Bound states of a waveguide junction with four leads

· · · · ← A · ↑
· · · · · B C D
· · · E F G H ·
· · I J K L · ·
· · M N O · · ·
P Q R S · · · ·
· ↓ · ↓ · · · ·

The lettered columns are 3, 5, 4, 5, 3, 5, 4 and 3 wide, and the rows, from the top, 5, 3, 4, 5, 5 and 4 high. Each arrow continues its row or column to infinity. With hard walls, bound the eigenvalues λₙ of −∇² below the continuum.

Bounds are rounded outwards (lower ones down, upper ones up). Gaps and binding energies come from the printed numbers.

The leads are 3 and 5 wide, so the continuum's edge is π²/25 = 0.3947842. Cutting off the leads and separating these pieces, with Neumann conditions on all sides that aren't entirely wall, can only lower any level that lies below the edge:

piece | size | hard on | levels/π²
ABGL | 5×17 | bottom, top | 0 + (1/17)² = 1/289; 0 + (2/17)² = 4/289; 0 + (3/17)² = 9/289; too high: (1/5)² + (1/17)² = 314/7225
CH | 4×7 | bottom, top | 0 + (1/7)² = 1/49; too high: 0 + (2/7)² = 4/49
D | 3×3 | right, bottom | too high: (1/6)² + (1/6)² = 1/18
EF, PQ | 8×4 | left, top | (1/16)² + (1/8)² = 5/256; too high: (3/16)² + (1/8)² = 13/256
IJKMNO | 12×10 | left | (1/24)² + 0 = 1/576; (1/24)² + (1/10)² = 169/14400; (1/8)² + 0 = 1/64; (1/8)² + (1/10)² = 41/1600; too high: (1/24)² + (1/5)² = 601/14400
RS | 9×4 | right | (1/18)² + 0 = 1/324; (1/6)² + 0 = 1/36; too high: (1/18)² + (1/4)² = 85/1296

With twelve values below 1/25, at most twelve levels lie there. Hard walls around FGKL (8×9, with 145/5184) and IJMNRS (9×14, with 277/15876 and 130/3969) prove at least three.

Cut each lead off. A hard wall at the cut raises the levels. A Robin wall with the coefficient κ = √(t − ε), where t is that lead's threshold, can only lower any level that lies below the energy ε. With ε at the edge, finite elements (Lehmann–Goerisch from below, Ritz from above) bracket the count:

lead kept, in widths | Robin levels ≥ | hard levels ≤ | count | time
0 | 0.1026, 0.1636, 0.2223, 0.2806, 0.3391, 0.3487, 0.3595, 0.3958 | 0.1045, 0.1702, 0.2376, 0.3088, 0.3517, 0.3956 | 5 to 7 | 0.7 s
1/2 | 0.1036, 0.1671, 0.2301, 0.2929, 0.3481, 0.3635, 0.3772, 0.3974 | 0.1038, 0.1677, 0.2318, 0.2979, 0.3501, 0.3817, 0.4390 | 6 to 7 | 0.8 s
3/2 | 0.1037, 0.1674, 0.2309, 0.2951, 0.3490, 0.3693, 0.3842, 0.3965 | 0.1038, 0.1675, 0.2310, 0.2955, 0.3494, 0.3731, 0.3997 | 6 to 7 | 0.9 s

Putting ε at each level gives the lower bounds below, and trial tails that decay at the rate κ give the upper ones. Binding is the edge minus the upper bound.

n | widest lead's κ | lower | upper | binding/edge | gap/binding
1 | 0.5394 | 0.103707 | 0.103709 | 73.7% | 0.00069%
2 | 0.4767 | 0.167431 | 0.167434 | 57.6% | 0.0013%
3 | 0.4047 | 0.230954 | 0.230959 | 41.5% | 0.0031%
4 | 0.3153 | 0.295294 | 0.295300 | 25.2% | 0.0060%
5 | 0.2134 | 0.349221 | 0.349226 | 11.5% | 0.011%
6 | 0.1541 | 0.371007 | 0.371014 | 6.02% | 0.029%
7 | 0.08005 | 0.388354 | 0.388372 | 1.62% | 0.28%

So exactly seven levels lie below the edge, and the hard walls miss one. The maps give the trial probabilities in percent (uncertified), with the sign of ψ, or ± where both signs matter.

n = 1, with under 1% in the leads:
 ·  ·  ·  ·  · <1  ·  ·
 ·  ·  ·  ·  · <1 <1 <1
 ·  ·  ·  4  4  3 <1  ·
 ·  ·  4 30 13  4  ·  ·
 ·  ·  7 24  3  ·  ·  ·
<1 <1  1  3  ·  ·  ·  ·

n = 2, with under 1% in the leads:
  ·   ·   ·   ·   ·  <1   ·   ·
  ·   ·   ·   ·   ·  +3  +1  <1
  ·   ·   ·  +3  +9 +18  +2   ·
  ·   ·  −2  ±4 +11 +11   ·   ·
  ·   ·  −9 −17  <1   ·   ·   ·
 <1  <1  −4  −6   ·   ·   ·   ·

n = 3, with 1% in the leads:
  ·   ·   ·   ·   ·  +2   ·   ·
  ·   ·   ·   ·   · +12  +4  <1
  ·   ·   ·  −3  ±1 +23  +6   ·
  ·   ·  −1 −14  −3  +3   ·   ·
  ·   ·  +5  ±7  <1   ·   ·   ·
 <1  <1  +6  +9   ·   ·   ·   ·

n = 4, with 3% in the leads:
  ·   ·   ·   ·   ·  −5   ·   ·
  ·   ·   ·   ·   · −10  −4  <1
  ·   ·   ·  +1  +4  ±7  −5   ·
  ·   ·  −8 −11  +7  +6   ·   ·
  ·   ·  ±4  ±6  <1   ·   ·   ·
 <1  +1  +6 +12   ·   ·   ·   ·

n = 5, with 1% in the leads:
  ·   ·   ·   ·   ·  <1   ·   ·
  ·   ·   ·   ·   ·  <1  <1  <1
  ·   ·   ·  −9  −3  <1  <1   ·
  ·   ·  −9 ±15  ±8  +1   ·   ·
  ·   ·  −8 +24 +14   ·   ·   ·
 <1  −2  −5  ±1   ·   ·   ·   ·

n = 6, with 19% in the leads:
  ·   ·   ·   ·   · +21   ·   ·
  ·   ·   ·   ·   ·  +6  <1  <1
  ·   ·   ·  +5  ±1  −6  <1   ·
  ·   ·  −5  ±8  ±2 −10   ·   ·
  ·   ·  −6  ±3  <1   ·   ·   ·
 <1  +1  +1  +6   ·   ·   ·   ·

n = 7, with 64% in the leads:
  ·   ·   ·   ·   ·  <1   ·   ·
  ·   ·   ·   ·   ·  <1  <1  <1
  ·   ·   ·  −1  <1  <1  <1   ·
  ·   ·  <1  ±1  ±1  <1   ·   ·
  ·   ·  <1  ±1  <1   ·   ·   ·
 +1 +27  +2  −2   ·   ·   ·   ·